Pairing of 6 active spin-½ atoms in shells of a circular trap: quasi-spin bounds

Above two frozen levels, the model keeps five levels at ε = 0, 1, 2, 3, 4 (in model units), with room for Ω = 3, 4, 5, 6, 7 time-reversed pairs. All 6 spin-½ atoms are paired (seniority 0). With p_j pairs in level j, and S₊ = Σ S_j₊ creating a pair in any state,
H = 2 p₂ + 4 p₃ + 6 p₄ + 8 p₅ − G S₊S₋, G = 0.25.
Bound the lowest energy E in this sector.

Bounds are rounded outwards (lower ones down, upper ones up), and the terms that go into them to the safe side. Gaps come from the printed numbers, unless stated otherwise.

The levels are quasi-spins 3/2, 2, 5/2, 3, 7/2, with S_j₊S_j₋ = p_j(Ω_j − p_j + 1). The Fermi sea p = (3, 0, 0, 0, 0) gives E ≤ 0 − 0.25·(3·1) = −0.75. The total quasi-spin is ≤ 25/2, so its Casimir gives S₊S₋ ≤ 3·23 = 69 and E ≥ 0 − 0.25·69 = −17.25. The state φ that attains 69 fills each level to 3/25, and has energy (3/25)·120 − 17.25 ≤ −2.85.

Schur complement. The state φ draws 3 of 25 places without replacement, so its energy variance is (3·22/24)·[760/25 − (120/25)²] ≤ 20.24. Orthogonal to φ the quasi-spin is ≤ 23/2, so S₊S₋ ≤ 2·22 and H ≥ 0 − 0.25·44 = −11. The lower root of (−2.85 − E)(−11 − E) = 20.24 gives E ≥ −13.00.

Cooper pairs as bosons. Since p_j ≥ S_j₊S_j₋/Ω_j, Cauchy–Schwarz shows that each pair has at least the energy z, for any z < 0 with G Σ Ω_j/(2ε_j − z) ≤ 1. At z = −2.763 that sum is 0.25·(3/2.763 + 4/4.763 + 5/6.763 + 6/8.763 + 7/10.763) < 1, so E ≥ 3·(−2.763) ≥ −8.29.

Two-level pieces. Write H as a sum of four pieces, each with one step of the spectrum and a share of G, so that E is at least the sum of their minima. With q pairs above level k, a piece is tridiagonal in q, for two quasi-spins that Perron–Frobenius makes maximal.
k | piece | quasi-spins | q | lowest ≥
1 | 2 q − 0.09 S₊S₋ | 3/2, 11 | 0 to 3 | −1.833
2 | 2 q − 0.085 S₊S₋ | 7/2, 9 | 0 to 3 | −2.837
3 | 2 q − 0.06 S₊S₋ | 6, 13/2 | 0 to 3 | −2.518
4 | 2 q − 0.015 S₊S₋ | 9, 7/2 | 0 to 3 | −0.756
Piece 1 has diagonal (−0.27, −0.34, −0.05, 0.6) and off-diagonal −0.09·(√66, √168, √180). Shifted by 1.833, its pivots are 1.56, 1.15, 0.601, 0.0058 > 0.
Piece 2 has diagonal (−1.275, −0.55, 0.515, 1.92) and off-diagonal −0.085·(√270, √408, √336). Shifted by 2.837, its pivots are 1.56, 1.04, 0.512, 0.020 > 0.
Piece 3 has diagonal (−1.8, −0.1, 1.84, 4.02) and off-diagonal −0.06·(√390, √528, √396). Shifted by 2.518, its pivots are 0.718, 0.463, 0.249, 0.81 > 0.
Summing all four, E ≥ −7.95.

Barta. No off-diagonal element of H is positive, so E is at least the least local energy Hψ/ψ of any ψ > 0. With the amplitude Π x_j^p_j on each placement of the 3 pairs, Hψ/ψ = Σ 2ε_j p_j − G[3 + (Σ p_j/x_j)(Σ (Ω_j − p_j) x_j)]. For x = 1, 0.58, 0.409, 0.315, 0.257, the five lowest of the 35 fillings p and the highest are
(0, 0, 0, 3, 0): 18 − 0.25·(3 + 9.5239·10.109) ≥ −6.820
(0, 3, 0, 0, 0): 6 − 0.25·(3 + 5.17242·9.314) ≥ −6.794
(3, 0, 0, 0, 0): 0 − 0.25·(3 + 3·8.054) ≥ −6.791
(0, 0, 0, 2, 1): 20 − 0.25·(3 + 10.2403·10.167) ≥ −6.779
(0, 0, 3, 0, 0): 12 − 0.25·(3 + 7.335·9.827) ≥ −6.771
(1, 0, 0, 0, 2): 16 − 0.25·(3 + 8.7822·9.54) ≥ −5.696
So E ≥ −6.820.

The projected BCS state (S₁₊ + 0.61 S₂₊ + 0.42 S₃₊ + 0.31 S₄₊ + 0.25 S₅₊)³|0⟩/3! has a squared norm of about 32.3, the t³ coefficient of (1 + t)³ (1 + 0.3721 t)⁴ (1 + 0.1764 t)⁵ (1 + 0.0961 t)⁶ (1 + 0.0625 t)⁷. It has ⟨p⟩ ≈ 1.21, 0.748, 0.474, 0.319, 0.245 and, from unrounded values, Σ 2ε_j⟨p_j⟩ ≤ 7.26122 and ⟨S₊S₋⟩ ≥ 54.49814, so E ≤ 7.26122 − 0.25·54.49814 ≤ −6.3633. Barta's least and greatest local energies Hψ/ψ for a converged ψ > 0 (35 components, 10 ms) give −6.3687 ≤ E ≤ −6.3686, with ⟨p⟩ ≈ 1.22, 0.739, 0.466, 0.326, 0.247. That upper bound is a gain of 5.6186 on the sea, of which this projected state misses 0.094%.

The column G = 0.25 gives the gap from each lower bound above to −6.3686, as a share of that gain. The other two use their own gains, and retuned, unrounded bounds.
method | G = 0.0625 | G = 0.25 | G = 1 | time
Casimir | 4407% | 194% | 26% | <1 ms
Schur | 4251% | 118% | 1.6% | <1 ms
bosons | 12% | 34% | 12% | 0.1 s
two-level pieces | 302% | 28% | 0.99% | 30 ms
Barta | 159% | 8.0% | 0.16% | 40 ms